Ising model on the ABC-stacked triangular lattice, with J₁, J₂ and J₅

The infinite ABC-stacked triangular lattice consists of the integer points (x, y, z) with x − y ≡ z mod 3, with metric R² = x² + xy + y² + 4z². Each site has a spin σ = ±1, and H = Σ J σᵢσⱼ, counting each pair once, with couplings labelled by symmetry class.

class | R² | example | pairs per site
1 | 3 | (0,0,0) to (1,1,0) | 3
2 | 5 | (0,0,0) to (1,0,1) | 3
5 | 11 | (0,0,0) to (2,1,1) | 6

Bound the ground-state energy per site, E₀, for (J₁, J₂, J₅) = (4, −2, 1), (5, 2, 1), (3, 3, 2), (8, −2, 9) and (4, 1, −4).

With spatial averages C = ⟨σᵢσⱼ⟩, the energy per site is E = 3J₁C₁ + 3J₂C₂ + 6J₅C₅. An inequality that holds in every state of a small cluster can be averaged over all the cluster's symmetry images. That makes it a linear constraint on these moments in any configuration, periodic or not. Below, a, b, c, … are the values on a cluster's sites, in order, and brackets give the classes of their pairs. Each step adds a constraint that the last optimum violates, and minimizes E again. The steps were picked from a wider search, with the final certificate known.

For (4, −2, 1), E = 12C₁ − 6C₂ + 6C₅. Term by term, E ≥ −24 at the moments (C₁, C₂, C₅) = (−1, 1, −1).
On the equilateral triangle a (2,−1,0), b (0,0,0), c (1,1,0) [all pairs in class 1], ⟨(a+b+c)²⟩ = 3 + 6C₁ ≥ 1, as the sum is odd, so L₁ = 1 + 3C₁ ≥ 0. It was −2 at the last optimum; now linear programming gives E ≥ −16 at (−1/3, 1, −1).
On the triangle a (0,0,0), b (1,1,0), c (1,0,1) [ab in class 1; ac, bc in 2], (a+b−c)² ≥ 1 gives L₂ = 1 + C₁ − 2C₂ ≥ 0. It was −4/3; now E ≥ −12 at (−1/3, 1/3, −1).
On (0,0,0), (−1,2,0), (2,1,1) [ab in 1; ac, bc in 5], (a+b+c)² ≥ 1 gives L₃ = 1 + C₁ + 2C₅ ≥ 0. It was −4/3; now E ≥ −8 at (−1/3, 1/3, −1/3).
The certificate is E + 8 = 2L₁ + 3L₂ + 3L₃, in which no term is negative. From above, a search of periodic cells suggests σ = −1 only where y ≡ 0, 1 mod 4 (4-site cell). Per cell 8 of 12, 4 of 12 and 16 of 24 pairs are antiparallel, which matches the optimum, so E₀ = −8.
Relative to the ordering energy (a uniformly random configuration’s energy minus this one’s), 8, the gap went 200%, 100%, 50%, 0, and dropping one constraint reopens it to 50% (L₁), 50% (L₂) or 50% (L₃). For general couplings the multipliers are (2J₁ + J₂ − 2J₅)/2 on L₁, −3J₂/2 on L₂ and 3J₅ on L₃. Varying J₂ alone, the proof holds for −6 ≤ J₂ ≤ 0. Above 0 the structure is beaten by σ = −1 only where y ≡ 0 mod 2 (2-site cell), with moments (−1/3, −1/3, −1/3).

For (5, 2, 1), E = 15C₁ + 6C₂ + 6C₅. With L₁ to L₃, E ≥ −13 at (−1/3, −1, −1/3).
On the sites of L₂, (a+b+c)² ≥ 1 gives L₄ = 1 + C₁ + 2C₂ ≥ 0. It was −4/3; now E ≥ −9 at (−1/3, −1/3, −1/3).
The certificate is E + 9 = 3L₁ + 3L₃ + 3L₄. Take σ = −1 only where y ≡ 0 mod 2 (2-site cell). Per cell 4 of 6, 4 of 6 and 8 of 12 pairs are antiparallel, which matches the optimum, so E₀ = −9.
Relative to the ordering energy, 9, the gap went 44%, 0, and dropping one constraint reopens it to 67% (L₁), 44% (L₃) or 44% (L₄). As C₂ = −1/3 − (1/6)L₁ + (1/2)L₄, any configuration within ε of E₀ has −1/3 − (1/18)ε ≤ C₂ ≤ −1/3 + (1/6)ε.

For (3, 3, 2), E = 9C₁ + 9C₂ + 12C₅. With L₁ to L₄, E ≥ −12 at (1, −1, −1).
The certificate is E + 12 = 6L₃ + 3L₄ + 3(1 + C₂). Take σ = −1 only where z ≡ 0 mod 2 (2-site cell). Per cell 0 of 6, 6 of 6 and 12 of 12 pairs are antiparallel, which matches the optimum, so E₀ = −12.
Relative to the ordering energy, 12, dropping one constraint reopens the gap to 50% (L₃) or 33% (L₄). The simpler choice of σ = +1 everywhere has moments (1, 1, 1), so the certificate's nonzero terms are L₃ = 4, L₄ = 4 and 1 + C₂ = 2, and it lies 6·4 + 3·4 + 3·2 = 42 above the lower bound.

For (8, −2, 9), E = 24C₁ − 6C₂ + 54C₅. With L₁ to L₄, E ≥ −36 at (1, 1, −1).
On (0,0,0), (1,1,0), (0,−1,1) [ab in 1; ac in 2; bc in 5], (b+c−a)² ≥ 1 gives L₅ = 1 − C₁ − C₂ + C₅ ≥ 0. It was −2; now E ≥ −30 at (0, 1/2, −1/2).
On a (0,0,0), b (1,1,0), c (−1,2,0), d (0,−1,1), e (1,0,1), f (2,1,1), g (0,2,1), k (1,−1,2), l (2,0,2), add these lines, whose means follow the arrows:
  −(ad + ae + be + bf + bg + dk + ek + el + fl) → −9C₂
  2(cd + cf) + af + bd + dl + fk + gk → 9C₅
  gl − ag → 0, in a further class 3, with R² = 8
Over 2⁹ states the least sum is −8, so L₆ = 8 − 9C₂ + 9C₅ ≥ 0. It was −1; now E ≥ −88/3 at (−1/9, 4/9, −4/9).
The certificate is E + 88/3 = 24L₃ + (2/3)L₆. Take σ = −1 only where 4x + 2y − z ≡ 0, 3, 6 mod 18 (6-site cell). Per cell 8 of 18, 6 of 18 and 28 of 36 pairs are antiparallel, and the moments are (1/9, 1/3, −5/9), so E₀ = −88/3.
Relative to the ordering energy, 88/3, the gap went 23%, 2.3%, 0, and dropping one constraint reopens it to 109% (L₃) or 2.3% (L₆). The simpler choice of σ = −1 only where y ≡ 0, 1 mod 4 (4-site cell) has moments (−1/3, 1/3, −1/3), so the certificate's nonzero term is L₆ = 2, and it lies (2/3)·2 = 4/3 above the lower bound.

For (4, 1, −4), E = 12C₁ + 3C₂ − 24C₅. With L₁ to L₆, E ≥ −29 at (−1/3, −1/3, 1).
On the sites of L₃, (a+b−c)² ≥ 1 gives L₇ = 1 + C₁ − 2C₅ ≥ 0. It was −4/3; now E ≥ −15 at (1, −1, 1).
On the sites of L₅, (a−b+c)² ≥ 1 gives L₈ = 1 − C₁ + C₂ − C₅ ≥ 0. It was −2; now E ≥ −27/2 at (0, −1/2, 1/2).
On a (1,−2,0), b (2,−1,0), c (0,0,0), d (3,0,0), e (1,1,0), f (−1,2,0), g (2,−2,1), k (0,−1,1), l (3,−1,1), m (−1,1,1), o (2,1,1), p (0,2,1), r (3,−2,2), s (1,−1,2), t (−1,0,2), u (2,0,2), v (0,1,2), w (1,2,2), add:
  10(gk + gl + km + lo + mp + op) + 3(ab + ac + bd + cf + de + ef + rs + ru + st + tv + uw + vw) − 4(bc + be + ce + su + sv + uv) → 72C₁
  6(ag + ak + bg + bl + ck + cm + dl + do + eo + ep + fm + fp + gr + gs + ks + kt + lr + lu + mt + mv + ou + ow + pv + pw) → 144C₂
  −3(al + am + dg + dp + fk + fo + gt + kr + lw + mw + or + pt) − 9(bm + bp + cl + co + eg + ek + gv + ku + lv + mu + os + ps) → −144C₅
  2(ar + at + dr + dw + ft + fw) − 4(bv + cu + es) → 0, in a further class 8, with R² = 20
Over 2¹⁸ states the least sum is −120, so L₉ = 5 + 3C₁ + 6C₂ − 6C₅ ≥ 0. It was −1; now E ≥ −13 at (−1/3, −1/3, 1/3).
The certificate is E + 13 = (21/2)L₇ + (1/2)L₉. Take σ = −1 only where y + 2z ≡ 0, 1 mod 4 (4-site cell). Per cell 8 of 12, 8 of 12 and 8 of 24 pairs are antiparallel, which matches the optimum, so E₀ = −13.
Relative to the ordering energy, 13, the gap went 123%, 15%, 3.8%, 0, and dropping one constraint reopens it to 108% (L₇) or 3.8% (L₉). For general couplings the multipliers are J₁ + J₅ on L₁, (−3J₂ − 6J₅)/2 on L₇ and J₂/2 on L₉. Varying J₅ alone, the proof holds for −4 ≤ J₅ ≤ −1/2.

The searches whose results were kept took 2 s.